Spin conditions in density-matrix bounds: nitrogen dioxide (NO₂) with O1–N–O2 at 90°, (9e, 8o)

The model geometry is C2v, with these bond lengths in Å: each N–O 1.18. Angle: O1–N–O2 135°. From there the angle O1–N–O2 is set to 90°. H is the Coulomb Hamiltonian of 9 electrons in the 8 natural orbitals of a ²A₂ CASSCF/cc-pVDZ solution, with 7 inner orbitals (3 a₁, 1 b₁, 3 b₂) kept full. This finite model is defined by its integrals in double precision, and its lower bounds say nothing about the continuum.

Orbitals (C2v labels; main atomic weights):
1 (a₁): nonbonding; O 2p 91%
2 (a₁): σ(N–O); N 2s 56%, O 2p 42%
3 (b₂): σ(N–O); O 2p 57%, N 2p 39%
4 (a₁): σ(N–O); N 2p 62%, O 2p 25%
5 (a₂): nonbonding π; O 2p 99%
6 (b₂): σ*(N–O); N 2p 52%, O 2p 32%
7 (b₁): π*(N–O); N 2p 55%, O 2p 41%
8 (a₁): σ*(N–O); O 2p 31%, N 2p 27%, N 2s 25%

The determinant Φ with occupations |22221000⟩ and unpaired spins up lies at −203.8913 hartree. E is H's lowest doublet eigenvalue, in millihartree (mEh) from there, and −E will be called the correlation energy. How much does each way of imposing the spin tighten the lower bound, and can the bounds order the doublet and the quartet of this H?

Energy bounds are rounded outwards (lower ones down, upper ones up). The gaps and percentages that follow come from the printed numbers.

⟨H⟩ is linear in the one- and two-electron density matrices (the moments), so its minimum under conditions that every state obeys is a lower bound, here certified in interval arithmetic. The minimizing moments are called the optimum. With annihilators a, occupations n = a†a and their total N, ⟨B†B⟩ ≥ 0 for any linear combination B of monomials aa (D), a†a† (Q) or a†a (G). For aaa (T1) or a†aa (T2), the three-electron terms cancel in ⟨B†B + BB†⟩ ≥ 0. T2′ is ⟨B†B + CC†⟩ ≥ 0, where C is of type a†aa and B adds single annihilators to it.

Full CI (574 ²A₂ functions) gives a state Ψ with the leading weights |22221000⟩ 0.970, |22111101⟩ 0.0041, |22021200⟩ 0.0040, |22210110⟩ 0.0032, |22120011⟩ 0.0030, |22201020⟩ 0.0025 and occupations 1.999, 1.990, 1.979, 1.979, 0.994, 0.022, 0.020, 0.017. Ψ proves E ≤ −64.524 and is numerically exact, so a lower bound's gap to that is its own slack. The lowest quartet (⁴B₂, led by |22211010⟩ 0.774, |12221010⟩ 0.101) is at most 158.014 and the lowest sextet (⁶B₂, led by |22111110⟩ 0.789, |21121110⟩ 0.110) is at most 1059.0.

With only ⟨X(N − 9)⟩ = 0, for X = 1 or a†a, every spin is admitted. ⟨X(S_z − 1/2)⟩ = 0 admits every S ≥ 1/2. ⟨S²⟩ = 3/4 can also be put on spin-averaged moments. One can also fix ⟨S²⟩ together with any S_z of the doublet. In the top component, S_z = 1/2, which is Ψ's and has 5 ↑ and 4 ↓ electrons, ⟨S₋S₊⟩ = 3/4 − 1/2×3/2 = 0, so ⟨XS₊⟩ = 0 as well.

Lower bounds on E, with gaps over the correlation energy (– was not run):
imposed | moments | DQG | DQG+T1 | DQG+T1+T2′ | seconds | ⟨S²⟩ at DQG
no spin | 337 | −83.63 (30%) | −73.19 (13%) | −65.072 (0.85%) | 0.2/0.5/3.4 | 0.75
S², averaged | 337 | −83.63 (30%) | −72.88 (13%) | −65.063 (0.84%) | 0.2/0.5/3.1 | 0.75
S_z = 1/2 alone | 840 | −76.53 (19%) | −68.98 (6.9%) | – | 0.6/1.2 | 0.77
S², S_z = 1/2, S₊ | 840 | −75.62 (17%) | −68.47 (6.1%) | −64.758 (0.36%) | 0.7/1.4/12 | 0.75

The top component closes 42% of the averaged DQG gap.

With S_z = 1/2 alone, the DQG optimum breaks ⟨XS₊⟩ = 0 for X = a†₅↓a₅↑.
term of XS₊ | Ψ | that optimum
a†₁↑a†₅↓a₅↑a₁↓ | 0.000 | 0.000
a†₂↑a†₅↓a₅↑a₂↓ | 0.000 | −0.001
a†₃↑a†₅↓a₅↑a₃↓ | 0.000 | 0.001
a†₄↑a†₅↓a₅↑a₄↓ | 0.000 | 0.001
n₅↓ − n₅↑n₅↓ | 0.000 | 0.010
a†₅↓a†₆↑a₆↓a₅↑ | 0.000 | −0.001
a†₅↓a†₇↑a₇↓a₅↑ | 0.000 | 0.002
a†₅↓a†₈↑a₈↓a₅↑ | 0.000 | −0.001
sum | 0.000 | 0.011

Even in the top component, the DQG optimum violates T1, for example on orbitals 2 [σ(N–O)], 7 [π*(N–O)] and 8 [σ*(N–O)]. For B = a₈↑a₇↓a₂↑ (braces are anticommutators), {B†, B} = n₂↑n₇↓n₈↑ + (1−n₂↑)(1−n₇↓)(1−n₈↑) = 1 − n₂↑ − n₇↓ − n₈↑ + n₂↑n₇↓ + n₂↑n₈↑ + n₇↓n₈↑ has the mean 0.0010 in Ψ, but −0.0016 in that optimum. Alone, this inequality gives E ≥ −75.59, closing 0.3% of the gap.

There too, the DQG optimum violates T2, for example on orbitals 2, 4 [σ(N–O)] and 8 [σ*(N–O)]. Take B₁ = a†₄↑a₈↓a₂↓ and B₂ = a†₂↑a₈↓a₂↓.
rounded mean of | Ψ | DQG
{B₁†, B₁} = n₂↓(1−n₄↑)n₈↓ + (1−n₂↓)n₄↑(1−n₈↓) = n₄↑ − n₂↓n₄↑ + n₂↓n₈↓ − n₄↑n₈↓ | 0.0039 | 0.0033
{B₂†, B₂} = (1−n₂↑)n₂↓n₈↓ + n₂↑(1−n₂↓)(1−n₈↓) | 0.0027 | 0.0015
{B₁†, B₂} = −[n₂↓n₈↓ − (1−n₂↓)(1−n₈↓)]a†₂↑a₄↑ = (1 − n₂↓ − n₈↓)a†₂↑a₄↑ | −0.0025 | −0.0038
In the last column the cross term's size exceeds the Cauchy–Schwarz limit √(0.0033×0.0015) = 0.0022. For B = B₁ + B₂, ⟨B†B + BB†⟩ = 0.0033 + 0.0015 − 2×0.0038 = −0.0028, against 0.0016 in Ψ. Alone, this 2×2 block gives E ≥ −75.57, closing 0.5% of the gap.

With averaged moments, the DQG optimum violates T1, for example on orbitals 5 [nonbonding π] and 7 [π*(N–O)]. For B = a₇↑a₅↓a₅↑, {B†, B} = n₅↑n₅↓n₇↑ + (1−n₅↑)(1−n₅↓)(1−n₇↑) = 1 − n₅↑ − n₅↓ − n₇↑ + n₅↑n₅↓ + n₅↑n₇↑ + n₅↓n₇↑ has the mean 0.004 in the averaged Ψ, but −0.006 in that optimum.

The quartet is bounded with averaged moments and ⟨S²⟩ = 15/4. With the top component's bounds and the two trial energies, that encloses its height above the doublet.
conditions | quartet ≥ | at least | at most
DQG | 134.6 | 134.6 − (−64.524) = 199.124 | 158.014 − (−75.62) = 233.634
DQG+T1 | 152.11 | 152.11 − (−64.524) = 216.634 | 158.014 − (−68.47) = 226.484
DQG+T1+T2′ | 156.492 | 156.492 − (−64.524) = 221.016 | 158.014 − (−64.758) = 222.772
DQG proves that the doublet is the lower of the two in these orbitals, and the last rung pins the splitting to a width of 1.756, or 0.79% of the trial energies' difference.